Temple's bound for an excited level of H₆⁵⁺ as a piece of the body-centred cubic lattice

Nuclei 1–6, each of charge 1, are fixed at (0,1,1), (1,0,2), (2,1,1), (3,0,0), (3,0,2) and (3,2,2), in units of 3/√3. An electron in ℝ³, at distances r₁, …, r₆ from them, has H = −½Δ − 1/r₁ − … − 1/r₆ in atomic units. We enclose the lowest level E that transforms like y+z under Cs, about the centroid, from a trial function's mean ⟨H⟩ and variance σ².

Bounds are rounded outwards (lower ones down, upper ones up), and gaps come from the printed numbers. Each basis's ⟨H⟩ and Eckart's numerator are rounded up, and ρ and Eckart's denominator down.

The point group Cs makes the sites within {4,6} equivalent. The distances, which the sums use unrounded, are
site | to 1 | to 2 | to 3 | to 4 | to 5 | to 6 | others' charge/distance, summed
1 | 0 | 3 | 3.46 | 5.74 | 5.74 | 5.74 | 1.14
2 | 3 | 0 | 3 | 4.90 | 3.46 | 4.90 | 1.36
3 | 3.46 | 3 | 0 | 3 | 3 | 3 | 1.62
4 | 5.74 | 4.90 | 3 | 0 | 3.46 | 4.90 | 1.20
5 | 5.74 | 3.46 | 3 | 3.46 | 0 | 3.46 | 1.37

All trial functions below have E's symmetry. If ρ is at most the next level of that symmetry, then ⟨(H−E)(H−ρ)⟩ ≥ 0, so E ≥ ⟨H⟩ − σ²/(ρ − ⟨H⟩) once ⟨H⟩ < ρ. Birman–Schwinger with N Sturmian shells on each of the 6 sites and a bounded tail certifies these floors under the first three such levels:
N | lowest | second | third | time
2 | −3.56 | −2.43 | −2.37 | 50 ms
4 | −2.08 | −1.52 | −1.34 | 50 ms
6 | −1.80 | −1.39 | −1.22 | 0.2 s
8 | −1.76 | −1.36 | −1.21 | 0.5 s
11 | −1.743 | −1.351 | −1.204 | 3.7 s
So take ρ = −1.36.

As a first trial function u, add up
2e^(−0.12rᵢ²) + 10e^(−0.6rᵢ²) + 6e^(−4rᵢ²) for i = 4, and its negative for i = 6.
With T = −½Δ and V = T − H, normalized u has ⟨T⟩ = 0.703, ⟨V⟩ = 2.346, ‖Tu‖² = 1.463, 2⟨Tu,Vu⟩ = 5.132 and ⟨V²⟩ = 6.717. So ⟨H⟩ is in [−1.644, −1.643] and σ² = ‖Hu‖² − ⟨H⟩² ≈ 1.463 − 5.132 + 6.717 − 2.700, from unrounded integrals, is at most 0.350, which gives E ≥ −1.644 − 0.350/0.283 ≥ −2.89.

Now give each site Gaussians with exponents 0.012×2.5ʲ, j = 0–32 for s, 0–16 for p, 0–7 for d and 2–5 for f, and keep their combinations of that symmetry; the interval integrals take 41 s. Temple uses the Ritz vector, and Lehmann's bound is Temple's maximized over the basis, which grows in j or in angular momentum, whichever gives the smaller σ². The split is the percentage of σ² within 0.1 of a site, from 0.1 to 1, and beyond 1 (uncertified).
basis | size | ⟨H⟩ | σ² ≤ | split | Temple | Lehmann | its gap/(−E)
s, j≤4 | 5 | −1.617 | 0.380 | 33/50/17 | −3.10 | −2.88 | 73%
s, j≤7 | 8 | −1.660 | 0.246 | 72/14/14 | −2.48 | −2.35 | 40%
s, j≤11 | 12 | −1.662 | 0.0809 | 49/8/43 | −1.93 | −1.93 | 15%
sp, j≤11 | 96 | −1.7290 | 0.0390 | 80/3/17 | −1.835 | −1.815 | 5.0%
sp, j≤16 | 136 | −1.7290 | 0.0112 | 30/10/60 | −1.760 | −1.754 | 1.4%
spd, j≤16 | 240 | −1.73380 | 0.00345 | 90/2/8 | −1.7431 | −1.7418 | 0.46%
spd, j≤21 | 245 | −1.73380 | 0.000679 | 51/8/41 | −1.7357 | −1.7354 | 0.092%
spdf, j≤21 | 321 | −1.733880 | 0.000346 | 93/2/5 | −1.73481 | −1.73476 | 0.051%
spdf, j≤26 | 326 | −1.733880 | 5.89×10⁻⁵ | 58/9/33 | −1.73404 | −1.73402 | 0.0081%
spdf, j≤32 | 332 | −1.7338806 | 2.91×10⁻⁵ | 14/19/67 | −1.733959 | −1.733937 | 0.0033%
In the last row Temple's bound is 2.91×10⁻⁵/0.374 ≈ 7.8×10⁻⁵ under ⟨H⟩, and beats the Sturmian floor −1.743.

Raising the top exponent from 2.7×10⁶ to 2.7×10⁸ divides σ² by 5.9 and lifts Temple's bound by 0.00077, while the unrounded ⟨H⟩ moves by less than 10⁻⁹.

Leaving out some of the 332 functions moves the two unrounded bounds as follows:
left out | ⟨H⟩ rises by | Lehmann falls by
j>11 | 4.0×10⁻⁶ | 0.028
exponents up to 0.03 | 1.1×10⁻⁷ | 6.8×10⁻⁷
p | 0.0029 | 0.014
d | 0.0030 | 0.0081
f | 8.0×10⁻⁵ | 0.00057
those on {1} | 9.4×10⁻⁶ | 4.2×10⁻⁵
those on {2} | 7.7×10⁻⁵ | 0.00021
those on {3} | 0.0012 | 0.0053
those on {4,6} | 0.064 | 0.075
those on {5} | 0.00030 | 0.0020

The second level's floor from N = 2, −2.43, is under E itself and can't serve as ρ. With ρ = −1.52 from N = 4, Temple's last gap would be 0.00014 in place of 7.8×10⁻⁵. Lehmann's method with two levels under ρ = −1.21 gives E ≥ −1.733921. Its floor for the second level of this symmetry, with the second Ritz value, puts that level in [−1.34692, −1.34634], which is [0.38696, 0.38759] above E. By Eckart's inequality, at most (⟨H⟩ − E)/(ρ − E) ≤ 4.1×10⁻⁵/0.373 ≤ 0.00011 of the last Ritz vector's squared norm lies outside the true state. Altogether −1.733921 ≤ E ≤ −1.7338806.